Bounds on ground-state correlations in the attractive Hubbard model on the two-leg ladder at n = 1

Spin-½ electrons move on an infinite one-dimensional lattice with sites A and B in each cell. Each cell's bonds, with the far end's cell offset in brackets, are of two types:
  α (legs): A–A(1), B–B(1)
  β (rungs): A–B
Each site has three bonds.

  H = −Σ_bonds t T_ij + Σ_sites (U/2) q_i²,

with T_ij = Σ_σ (c†_iσ c_jσ + h.c.) and q_i = n_i − 1. Here t = 1 and U = −1. There is n = 1 electron per site, and e is the ground-state energy per site. What can be proved about ⟨q(A0)²⟩ and ⟨T(A0,B0)⟩ and about other local means, in any ground state averaged over the translations and point symmetries of H? Sites are named by position, so B1 is site B of cell 1.

Bounds and proved ranges are rounded outwards (lower ends down, upper ends up). Percentages and ratios come from the printed numbers.

Averaging also over spin rotations and the particle–hole symmetry changes none of the means bounded here. The state's expectation values (moments) have the given density, and obey four more kinds of constraint. Minimizing and maximizing a mean over all symmetric moments that do so is a semidefinite program, whose dual certifies the range.

Positivity: ⟨O†O⟩ ≥ 0 for every O on one bond, and for all linear combinations of the following. Operators are taken from windows: those of radius 0 to 5, counted in bonds, around the site A0 hold 1, 4, 8, 12, 16 and 20 sites. The largest supplies c_i; b_i. That of radius 3 supplies S_i; {n_i, n_i²}; c_i c_i; c†_i c_j; c_i c_j; q_i c_j; S_i c_j; c†_i c_j c_j; S_i S_j. Here a pair i, j is a bond; b_iσ = (2n_i,−σ − 1)c_iσ; S is the spin. Adjoints and all spin components are included. Positivity is also imposed for all O on the sites A0 B0 A1 B1. These involve 749 moments and give e ≥ −1.7255.

Energy: a ground state lies below every trial state. Uncorrelated sites, filled at random so as to minimize just the on-site terms, have energy −0.5. A Hartree–Fock state with no appreciable local spins and about equal densities on all sites gives e ≤ −1.6859. Matrix-product states of bond dimension 16, 40 and 100 give e ≤ −1.6309, −1.6742 and −1.6918. So the moments' energy is held below −1.6918.

Stationarity: ⟨[H, O]⟩ = 0 for every number-conserving O. A search among O of low degree gave eleven independent equations with no new moments, raising the bound to −1.7220. Examples follow. We write P_ij = c†_i↑ c†_i↓ c_j↓ c_j↑ + h.c., X_ij = Σ_σ (c†_iσ c_jσ + h.c.)(n_i,−σ − ½), Y_ij = Σ_σ (c†_iσ c_jσ + h.c.)(n_i,−σ − n_j,−σ)², S_ij = ½ c†_i σ c_j + h.c. (σ being the Pauli matrices) and R_kij = c†_k↑ c†_k↓ (c_i↓ c_j↑ + c_j↓ c_i↑) + h.c.
O = Σ_σ (n_i,−σ − ½) c†_iσ c_jσ − h.c., with i = A2, j = A1, gives after merging equivalent terms
  −1 + 2⟨q(A1)²⟩ − ⟨q(A1) q(A2)⟩ + 4⟨S(A1)·S(A2)⟩ + 2⟨P(A1,A2)⟩ − 0.5⟨Y(A1,A2)⟩ + ⟨X(A1,B2)⟩ + ⟨X(A0,A2)⟩ − 0.5⟨q(A2) T(A1,B2)⟩ + 2⟨S(A2)·S(A1,B2)⟩ + ⟨R(A2,A1,B2)⟩ − 0.5⟨q(A2) T(A1,A3)⟩ + 2⟨S(A2)·S(A1,A3)⟩ + ⟨R(A2,A1,A3)⟩ = 0.
From the best trial state's unrounded means these terms are about −1.0000, 1.1385, 0.1989, −0.3728, 0.3567, −0.3567, −0.0238, −0.0081, 0.0831, −0.2556, 0.1852, 0.1481, −0.4010 and 0.3101, with sum 0.0026. Without stationarity, the moments found at the lowest and highest ⟨q(A0)²⟩ make it −0.44 and 0.56.
O = Σ_σ (n_i,−σ − ½) c†_iσ c_jσ − h.c., with i = B0, j = A0, gives after merging equivalent terms
  −1 + 2⟨q(A0)²⟩ − ⟨q(A0) q(B0)⟩ + 4⟨S(A0)·S(B0)⟩ + 2⟨P(A0,B0)⟩ − 0.5⟨Y(A0,B0)⟩ + 2⟨X(A0,B1)⟩ − ⟨q(B0) T(A0,B1)⟩ + 4⟨S(B0)·S(A0,B1)⟩ + 2⟨R(B0,A0,B1)⟩ = 0.
From the best trial state's unrounded means these terms are about −1.000, 1.139, 0.091, −0.153, 0.138, −0.193, −0.048, 0.166, −0.511 and 0.370, with sum −0.001. Without stationarity, the moments found at the lowest and highest ⟨q(A0)²⟩ make it −0.17 and 0.33.

Stability: the state is a ground state of H − μN for some chemical potential μ, so ⟨O†[H − μN, O]⟩ ≥ 0. This is imposed for linear combinations of one-site operators from the window of radius 3. Particle–hole symmetry allows μ = 0, so they may add or remove particles. For Hermitian O it is the sum rule ⟨[O, [H, O]]⟩ ≥ 0:
  O = q(A0) gives ⟨T(A0,B0)⟩ + 2⟨T(A0,A1)⟩ ≥ 0.

The table has the proved ranges as constraints are added, and then as some are weakened again.
constraints | ⟨q(A0)²⟩ | ⟨T(A0,B0)⟩ | seconds
single bonds and energy | 0.082 to 0.958 | −1.148 to 2.000 | <0.1
positivity and energy | 0.486 to 0.695 | 0.357 to 0.997 | 5
+ stationarity | 0.510 to 0.637 | 0.371 to 0.968 | 6
+ stability | 0.510 to 0.636 | 0.371 to 0.968 | 6
all four, with the mean-field ceiling −1.6859 | 0.505 to 0.641 | 0.344 to 0.995 | 6
no energy ceiling | 0.503 to 0.676 | 0.199 to 1.182 | 6
no energy ceiling and no stability | 0.000 to 1.000 | −1.934 to 1.934 | 5
For ⟨q(A0)²⟩, stationarity narrows the range by 39%. With no ceiling it is 1.4 times as wide, and there stability cuts 83% of the range. For ⟨T(A0,B0)⟩, stationarity narrows the range by 6.7%. With no ceiling it is 1.6 times as wide, and there stability cuts 75% of the range.

With all constraints, the proved ranges are these, beside uncertified values.
mean | bonds apart | proved range | best trial state | mean field
⟨q(A0)²⟩ | 0 | 0.510 to 0.636 | 0.569 | 0.500
⟨T(A0,B0)⟩ | 1 | 0.371 to 0.968 | 0.667 | 0.667
⟨T(A0,A1)⟩ | 1 | 0.912 to 1.218 | 1.074 | 1.103
⟨T(A0,A3)⟩ | 3 | −0.296 to 0.298 | 0.002 | 0.00001
⟨T(A0,B2)⟩ | 3 | −0.666 to −0.343 | −0.518 | −0.551
⟨S(A0)·S(B0)⟩ | 1 | −0.102 to 0.015 | −0.038 | −0.042
⟨S(A0)·S(A1)⟩ | 1 | −0.141 to −0.053 | −0.093 | −0.114
⟨S(A0)·S(B1)⟩ | 2 | −0.089 to 0.056 | −0.006 | 0.000
⟨S(A0)·S(A2)⟩ | 2 | −0.107 to 0.097 | −0.004 | 0.000
⟨q(A0) q(B0)⟩ | 1 | −0.301 to 0.141 | −0.091 | −0.056
⟨q(A0) q(A1)⟩ | 1 | −0.373 to −0.016 | −0.199 | −0.152
⟨q(A0) q(A2)⟩ | 2 | −0.268 to 0.287 | 0.029 | 0.000
⟨q(A0) q(B1)⟩ | 2 | −0.223 to 0.284 | 0.031 | 0.000
⟨q(A0) q(A3)⟩ | 3 | −0.343 to 0.344 | −0.027 | 0.000
⟨P(A0,B0)⟩ | 1 | −0.099 to 0.262 | 0.069 | 0.056
⟨P(A0,A1)⟩ | 1 | 0.051 to 0.321 | 0.178 | 0.152

The sign of the spin correlation is antiferromagnetic for ⟨S(A0)·S(A1)⟩, and left open for ⟨S(A0)·S(B0)⟩, ⟨S(A0)·S(B1)⟩ and ⟨S(A0)·S(A2)⟩. The ranges exclude the mean-field value of ⟨q(A0)²⟩. The energy itself is known to 2.5% of the 1.1918 gained over the uncorrelated sites: −1.7220 ≤ e ≤ −1.6918.